The order of the low levels of He₂H₂⁴⁺ (butterfly, R = 1.5 bohr)

Two electrons move in the continuum around fixed nuclei: two equilateral triangles of side R share the edge He(1)–He(2) and have their tips at H(1) and H(2), with a dihedral angle of 120°, where R = 1.5. In atomic units Ĥ = h₁ + h₂ + 1/r₁₂, with h = −∇²/2 − 2/r_He(1) − 2/r_He(2) − 1/r_H(1) − 1/r_H(2). Energies omit the nuclear repulsion, 4·2/1.5 + 4/1.5 + 1/2.25 ≈ 8.444. The point group is C2v, with He(1) at (0.75, 0, −0.22), He(2) at (−0.75, 0, −0.22), H(1) at (0, 1.13, 0.43) and H(2) at (0, −1.13, 0.43). Levels are numbered 1¹A₁, 2¹A₁, … in each sector. How much of their order can be proved?

Bounds are rounded outwards (lower ones down, upper ones up). Gaps come from the printed numbers.

The states of h below −0.86 are counted by the eigenvalues above 1 of its Birman–Schwinger kernel. Expanding that in 2024 Sturmians, with a bound on the rest, shows that eigenvalue number 30 is at most 0.953, so there are only 29: 12×a₁ + 7×b₁ + 7×b₂ + 3×a₂. Gaussian orbitals |i⟩ approximate those, and 3×a₁ + b₂ + a₂ + 2×b₁ more allow for correlation. Bounds on their residuals prove h ≥ Σ eᵢ|i⟩⟨i| − 0.86(1 − P), where P projects on all 36. These are the main ones used below, with their radius about the centre of charge, their mean inverse distance from each kind of centre (which shows where they sit) and their e:

orbital | √⟨r²⟩ | ⟨1/r_He(1)⟩ | ⟨1/r_H(1)⟩ | e
1a₁ | 0.951 | 1.36 | 0.75 | −5.092
1b₁ | 1.13 | 1.47 | 0.65 | −4.084
1b₂ | 1.44 | 0.72 | 0.97 | −3.190
2a₁ | 1.47 | 0.77 | 0.82 | −2.942
3a₁ | 1.9 | 0.68 | 0.63 | −2.315
4a₁ | 2.0 | 0.69 | 0.55 | −2.131
1a₂ | 2.0 | 0.60 | 0.56 | −1.915
2b₁ | 2.2 | 0.61 | 0.51 | −1.890

Without repulsion a configuration has its bare energy, the sum of its e. A state with an electron outside P is only known to lie above −5.092 − 0.86 = −5.952, a ceiling on every bound from these orbitals. Bazley's projection restores part of the repulsion: by Cauchy–Schwarz, 1/r₁₂ is at least the operator that is (Q r₁₂ Q)⁻¹ on a set Q of configurations and 0 elsewhere, so that replacement lowers every level. Here Q holds all 1296 products, and the true Ĥ in the same space gives upper bounds (39 s). Each gap is relative to the level's distance below the one-electron ion at −5.091.

level | leading configuration (uncertified) | its bare energy | lower | upper | gap
1¹A₁ | (1a₁)² 96% | −5.092 − 5.092 = −10.184 | −9.251 | −9.201 | 1.2%
1³B₁ | 1a₁ 1b₁ over 99% | −5.092 − 4.084 = −9.176 | −8.523 | −8.510 | 0.38%
1¹B₁ | 1a₁ 1b₁ 95% | −5.092 − 4.084 = −9.176 | −8.055 | −7.953 | 3.6%
1³B₂ | 1a₁ 1b₂ 99% | −5.092 − 3.190 = −8.282 | −7.669 | −7.646 | 0.90%
1¹B₂ | 1a₁ 1b₂ 97% | −5.092 − 3.190 = −8.282 | −7.542 | −7.485 | 2.4%
1³A₁ | 1a₁ 2a₁ 98% | −5.092 − 2.942 = −8.034 | −7.424 | −7.400 | 1.0%
2¹A₁ | 1a₁ 2a₁ 55% | −5.092 − 2.942 = −8.034 | −7.388 | −7.349 | 1.7%
3¹A₁ | (1b₁)² 47% | −4.084 − 4.084 = −8.168 | −7.216 | −7.127 | 4.4%
2³A₁ | 1a₁ 3a₁ 93% | −5.092 − 2.315 = −7.407 | −6.873 | −6.856 | 0.96%
4¹A₁ | 1a₁ 3a₁ 83% | −5.092 − 2.315 = −7.407 | −6.801 | −6.759 | 2.5%
1¹A₂ | 1b₁ 1b₂ 75% | −4.084 − 3.190 = −7.274 | −6.685 | −6.666 | 1.2%
3³A₁ | 1a₁ 4a₁ 91% | −5.092 − 2.131 = −7.223 | −6.682 | −6.658 | 1.5%
1³A₂ | 1b₁ 1b₂ 94% | −4.084 − 3.190 = −7.274 | −6.664 | −6.642 | 1.4%
5¹A₁ | 1a₁ 4a₁ 78% | −5.092 − 2.131 = −7.223 | −6.615 | −6.563 | 3.5%
2¹B₁ | 1a₁ 2b₁ 68% | −5.092 − 1.890 = −6.982 | −6.537 | −6.525 | 0.84%
2³B₁ | 1a₁ 2b₁ 83% | −5.092 − 1.890 = −6.982 | −6.517 | −6.502 | 1.1%
2³A₂ | 1a₁ 1a₂ 91% | −5.092 − 1.915 = −7.007 | −6.490 | −6.470 | 1.5%

The same calculation puts every other level at −6.442 or above, so exactly 9·1 + 8·3 = 33 states lie lower, counting each level's spin and spatial degeneracy. The proved order is 1¹A₁ < 1³B₁ < 1¹B₁ < 1³B₂ < 1¹B₂ < 1³A₁ < 2¹A₁ < 3¹A₁ < 2³A₁ < 4¹A₁ < {1¹A₂, 3³A₁, 1³A₂} < 5¹A₁ < 2¹B₁ < 2³B₁ < 2³A₂, with chains of overlapping enclosures in braces. Within braces, 1¹A₂ lies below 1³A₂. Repulsion puts 2³B₁ below 2³A₂, although 1a₁ 2b₁ starts 0.025 above 1a₁ 1a₂.

Separate Temple–Lehmann bounds with correlated Gaussians narrow 1¹A₁ to [−9.20719842, −9.20718957], 1³B₁ to [−8.51111543, −8.51111006], 1¹B₁ to [−7.9656484, −7.9656303] and 2³B₁ to [−6.5102, −6.5054].

Where one configuration makes up at least half of both a triplet and a singlet of the same symmetry, the best of these enclosures test Hund's rule. The means are those of the pure configuration in each spin:

configuration | levels | ⟨r₁₂⟩ | ⟨1/r₁₂⟩ | singlet − triplet | lower level
1a₁ 1b₁ | 1³B₁, 1¹B₁ | 1.66, 1.01 | 0.679, 1.34 | [0.54546166, 0.54548513] | triplet
1a₁ 1b₂ | 1³B₂, 1¹B₂ | 1.75, 1.48 | 0.652, 0.854 | [0.104, 0.184] | triplet
1a₁ 2a₁ | 1³A₁, 2¹A₁ | 1.76, 1.54 | 0.652, 0.842 | [0.012, 0.075] | triplet
1a₁ 3a₁ | 2³A₁, 4¹A₁ | 1.99, 1.92 | 0.580, 0.691 | [0.055, 0.114] | triplet
1a₁ 4a₁ | 3³A₁, 5¹A₁ | 2.03, 1.97 | 0.590, 0.715 | [0.043, 0.119] | triplet
1b₁ 1b₂ | 1³A₂, 1¹A₂ | 1.74, 1.72 | 0.656, 0.714 | [−0.043, −0.002] | singlet
1a₁ 2b₁ | 2³B₁, 2¹B₁ | 2.25, 2.23 | 0.526, 0.585 | [−0.0316, −0.0148] | singlet